Weighted clusters for the spin-1/2 Heisenberg model in a field on the boracite net, h = 1.5

Spins 1/2 sit on the infinite boracite net (four- and three-coordinated sites). Its 3D cell has seven sites (A1 to A3, B1 to B4), and B4(1,0,0) is B4 shifted by (1,0,0) cells. Each cell's twelve bonds are equivalent, with J = 1: A1–B1, A1–B2, A1–B3, A1–B4(1,0,0), A2–B1, A2–B2(−1,−1,0), A2–B3(0,−1,0), A2–B4, A3–B1(0,0,1), A3–B2(−1,0,1), A3–B3, A3–B4.
H = Σ J Sᵢ·Sⱼ − h Σ Sᶻᵢ counts each bond once, with h = 1.5 and ħ = 1. Bound the ground-state energy per site, e.

Bounds are rounded outwards (lower ones down, upper ones up), and the levels in the term-by-term sum down; a tiny safety margin can shift even round values. Unless stated otherwise, gaps and percentages come from the printed numbers.

Let c be the mean of ⟨S·S⟩ over the bonds and m(A), m(B) those of ⟨Sᶻ⟩ over each letter's sites. Then e = (12/7)c − (9/14)m(A) − (6/7)m(B). Let each bond take the field 0.375 |J| from an A site and 0.5 |J| from a B site. One bond splits by its total Sᶻ, with levels −0.25 ± √(0.5² + 0.0625²), −0.1875, 0.6875. Term by term, e ≥ −(12/7) × 0.7539 = −1.2924.

Any state bounds e from above. These repeat a unit along the given cell vectors, perhaps with commuting or disjoint gates on top, so that interval arithmetic can evaluate them on the infinite lattice.
optimized unit | repeated by | e ≤
seven unentangled spins | (1,0,0) (0,1,0) (0,0,1) | −0.6071
seven spins with 12 commuting gates exp(−iθSᶻSᶻ), one a bond, in local axes | (1,0,0) (0,1,0) (0,0,1) | −0.7053
one 16-site and one 12-site cluster | (1,0,1) (1,0,−1) (0,2,0) | −0.6837
one 14-site cluster joined by three 4-site gates | (1,1,0) (1,0,1) (0,1,1) | −0.7158

For Anderson's cluster bound, spread one cell's total couplings, 12 for c, −4.5 for m(A) and −6 for m(B), over the matching terms in a cluster, to make an operator W. Averaged over its symmetry copies, ⟨W⟩ = 7e in the ground state, so e ≥ λ/7 for its lowest eigenvalue λ. The weights can be tuned, and other terms added with weights that cancel over equivalent places, since neither changes that average. These are six of 46 clusters tried with tuned weights, each the best trade-off of bound and simplicity in its size range, except V, picked as a weaker contrast:
I, B1 with its three neighbours and one further site: B1, A1, B3, A2, A3(0,0,−1)
II, A1 with its four neighbours and two further sites: A1, B1, B3, B2, B4(1,0,0), A2, A3(0,0,−1)
III, A1 with its four neighbours and four further sites: A1, B1, B3, B2, B4(1,0,0), A2, A3(0,0,−1), A3, A2(0,1,0)
IV, A1 with its four neighbours and seven further sites: A1, B1, B3, B2, B4(1,0,0), A2(1,0,0), A3(1,0,−1), B1(1,0,0), A2, A3(0,0,−1), A3(1,0,0), A2(1,1,0)
V, an octagon with four of its twelve neighbours: A1, B1, A2, B3(0,−1,0), A1(0,−1,0), B2(0,−1,0), A2(1,0,0), B4(1,0,0), A3(1,0,0), A3(0,−1,0), A3(0,0,−1), A3(1,−1,−1)
VI, A1 with its four neighbours and nine further sites: A1, B1, B3, B2, B4(1,0,0), A2(1,0,0), A3(1,0,−1), B1(1,0,0), A2, A3(0,0,−1), A3, A2(0,1,0), A3(1,0,0), A2(1,1,0)

The table has certified lower bounds on e, with the number of free weights in brackets. The gap is from a row's best bound to the best trial state's energy, relative to that energy's magnitude, 0.7158.
cluster | sites | bonds | equal weights | tuned weights | added pair terms | added three-site terms | gap | seconds
I | 5 | 4 | −0.9166 | −0.8232 (4) | −0.8186 (10) | −0.8178 (16) | 14% | 0.4
II | 7 | 6 | −0.9755 | −0.7859 (6) | −0.7697 (18) | −0.7645 (39) | 6.8% | 1
III | 9 | 8 | −0.9170 | −0.7740 (4) | −0.7578 (14) | −0.7543 (35) | 5.4% | 4
IV | 12 | 12 | −0.8533 | −0.7633 (12) | −0.7472 (60) | not run | 4.4% | 13
V | 12 | 12 | −0.8073 | −0.7881 (2) | −0.7849 (6) | −0.7848 (11) | 9.6% | 5
VI | 14 | 14 | −0.8242 | −0.7567 (14) | −0.7437 (86) | not run | 3.9% | 73
On VI, tuned weights close 62% of the gap from −0.8242 and added pair terms 12%. The 9 sites of III beat the 12 of V by 0.0305.

Number the sites of VI from 1 to 14. Each row's terms share its weight evenly.
for | terms | equal weight | mean in a ground state of that W | tuned weight
c | 1–2 | 6/7 | −0.274 | 1.61
c | 1–3 | 6/7 | −0.274 | 1.62
c | 1–4, 1–5 | 12/7 | −0.310 | 3.43
c | 2–9, 2–10 | 12/7 | −0.377 | 1.19
c | 3–11, 3–12 | 12/7 | −0.377 | 1.2
c | 4–7, 5–6 | 12/7 | −0.418 | 1.44
c | 4–14, 5–13 | 12/7 | −0.230 | 1.34
c | 6–8, 7–8 | 12/7 | −0.377 | 0.17
m(A) | 1 | −0.5 | −0.086 | −2.56
m(A) | 6, 7 | −1 | −0.132 | −0.59
m(A) | 9, 10 | −1 | 0.211 | −0.43
m(A) | 11, 12 | −1 | 0.211 | −0.43
m(A) | 13, 14 | −1 | 0.240 | −0.49
m(B) | 2 | −1.2 | 0.126 | −1.39
m(B) | 3 | −1.2 | 0.126 | −1.39
m(B) | 4, 5 | −2.4 | 0.229 | −3.14
m(B) | 8 | −1.2 | 0.316 | −0.08
Equal weights let c be −0.418 on 4–7 but −0.230 on the equivalent 4–14. Tuning gives these two terms the weights 0.72 and 0.67, and both means become −0.309 in a mixture of the tuned W's lowest states. For total Sᶻ = 0, 1, 2, 3, 4, W's lowest levels are −5.2574, −5.2968, −5.2970, −5.2442, −5.0561, and no other sector goes below the least of them. With these rounded weights, interval Cholesky factorization proves W ≥ −5.2970, so e ≥ −0.7568. The table's −0.7567 comes from a separate certificate, with the weights tuned to seven decimals.

That optimum still tells apart operators that the lattice makes equivalent. Added terms equalize the sets (a), (b) and (c) in turn, each the best of up to four tried, using 23 of the 72 further free weights.
set | added terms | mean just before its turn | weight
(a) | SˣSˣ + SʸSʸ on 1–6, 1–7 | 0.173 | −0.54
(a) | SˣSˣ + SʸSʸ on 1–9, 1–10 | 0.177 | −0.28
(a) | SˣSˣ + SʸSʸ on 1–11, 1–12 | 0.177 | −0.3
(a) | SˣSˣ + SʸSʸ on 1–13, 1–14 | 0.179 | −0.28
(a) | SˣSˣ + SʸSʸ on 6–7 | 0.228 | 0.15
(a) | SˣSˣ + SʸSʸ on 6–13, 7–14 | 0.267 | 0.52
(a) | SˣSˣ + SʸSʸ on 9–10 | 0.280 | 0.25
(a) | SˣSˣ + SʸSʸ on 9–11, 10–12 | 0.245 | 0.15
(a) | SˣSˣ + SʸSʸ on 11–12 | 0.279 | 0.25
(a) | SˣSˣ + SʸSʸ on 13–14 | 0.244 | 0.08
(b) | Sᶻ₁Sᶻ₆, Sᶻ₁Sᶻ₇ | 0.002 | −0.2
(b) | Sᶻ₁Sᶻ₉, Sᶻ₁Sᶻ₁₀ | 0.003 | −0.13
(b) | Sᶻ₁Sᶻ₁₁, Sᶻ₁Sᶻ₁₂ | 0.003 | −0.19
(b) | Sᶻ₁Sᶻ₁₃, Sᶻ₁Sᶻ₁₄ | 0.003 | −0.12
(b) | Sᶻ₆Sᶻ₇ | 0.015 | 0.1
(b) | Sᶻ₆Sᶻ₁₃, Sᶻ₇Sᶻ₁₄ | 0.035 | 0.25
(b) | Sᶻ₉Sᶻ₁₀ | 0.037 | 0.1
(b) | Sᶻ₉Sᶻ₁₁, Sᶻ₁₀Sᶻ₁₂ | 0.007 | 0.06
(b) | Sᶻ₁₁Sᶻ₁₂ | 0.037 | 0.1
(b) | Sᶻ₁₃Sᶻ₁₄ | 0.015 | 0.03
(c) | SˣSˣ + SʸSʸ on 1–8 | −0.143 | 0.15
(c) | SˣSˣ + SʸSʸ on 2–11, 2–12 | −0.153 | −0.03
(c) | SˣSˣ + SʸSʸ on 3–9, 3–10 | −0.152 | −0.03
(c) | SˣSˣ + SʸSʸ on 4–6, 5–7 | −0.149 | 0
(c) | SˣSˣ + SʸSʸ on 4–13, 5–14 | −0.150 | 0.02
(c) | SˣSˣ + SʸSʸ on 8–13, 8–14 | −0.175 | −0.11
The 17 earlier weights are now 1.68, 1.71, 3.37, 1.26, 1.26, 1.33, 1.28, 0.11, −2.49, −0.56, −0.48, −0.48, −0.49, −1.45, −1.47, −3.03, −0.05. With this rounding, W ≥ −5.2200, so e ≥ −0.7458, a gain of 0.011. With unrounded weights, the three steps bring 84%, 12% and 4% of the gain. The table's −0.7437 comes from a separate certificate, with all 86 free weights tuned to seven decimals.

The best lower bound is the table's entry for VI with added pair terms, whose certificate isn't printed. So −0.7437 ≤ e ≤ −0.7158, which is 0.1087 to 0.1366 below the unentangled state's −0.6071. Diagonalizing 14 sites with periods (1,0,0) (0,1,1) (0,1,−1) gives an uncertified −0.7420.
uncertified mean | optimum of cluster VI | best trial state | difference × coefficient in e
c | −0.2990 | −0.2790 | 0.0343
m(A) | −0.0041 | −0.0360 | 0.0205
m(B) | 0.2727 | 0.3042 | −0.0270
The last column adds up to 0.0278, which differs from cluster VI's gap of 0.0279 owing to rounding.

Retuning cluster IV, without added terms, at other values of h gives these bounds, beside its uncertified means:
h | e ≥ | c | m(A) | m(B)
0 | −0.6326 | −0.37 | 0.00 | 0.00
0.5 | −0.6576 | −0.36 | −0.16 | 0.25
1 | −0.7004 | −0.35 | −0.09 | 0.25
2 | −0.8531 | −0.27 | 0.08 | 0.29
2.5 | −0.9721 | −0.17 | 0.19 | 0.33
3.5 | −1.3215 | 0.15 | 0.44 | 0.46
Used as a trial state at another h, the original ground state has energy e + (−(3/7)m(A) − (4/7)m(B))(h − 1.5), which can't be below that row's bound. Since e ≤ −0.7158, h = 2.5 gives (3/7)m(A) + (4/7)m(B) ≤ (−0.9721 + 0.7158)/(−1) ≤ 0.257 and h = 0.5 gives (3/7)m(A) + (4/7)m(B) ≥ (−0.6576 + 0.7158)/1 ≥ 0.058.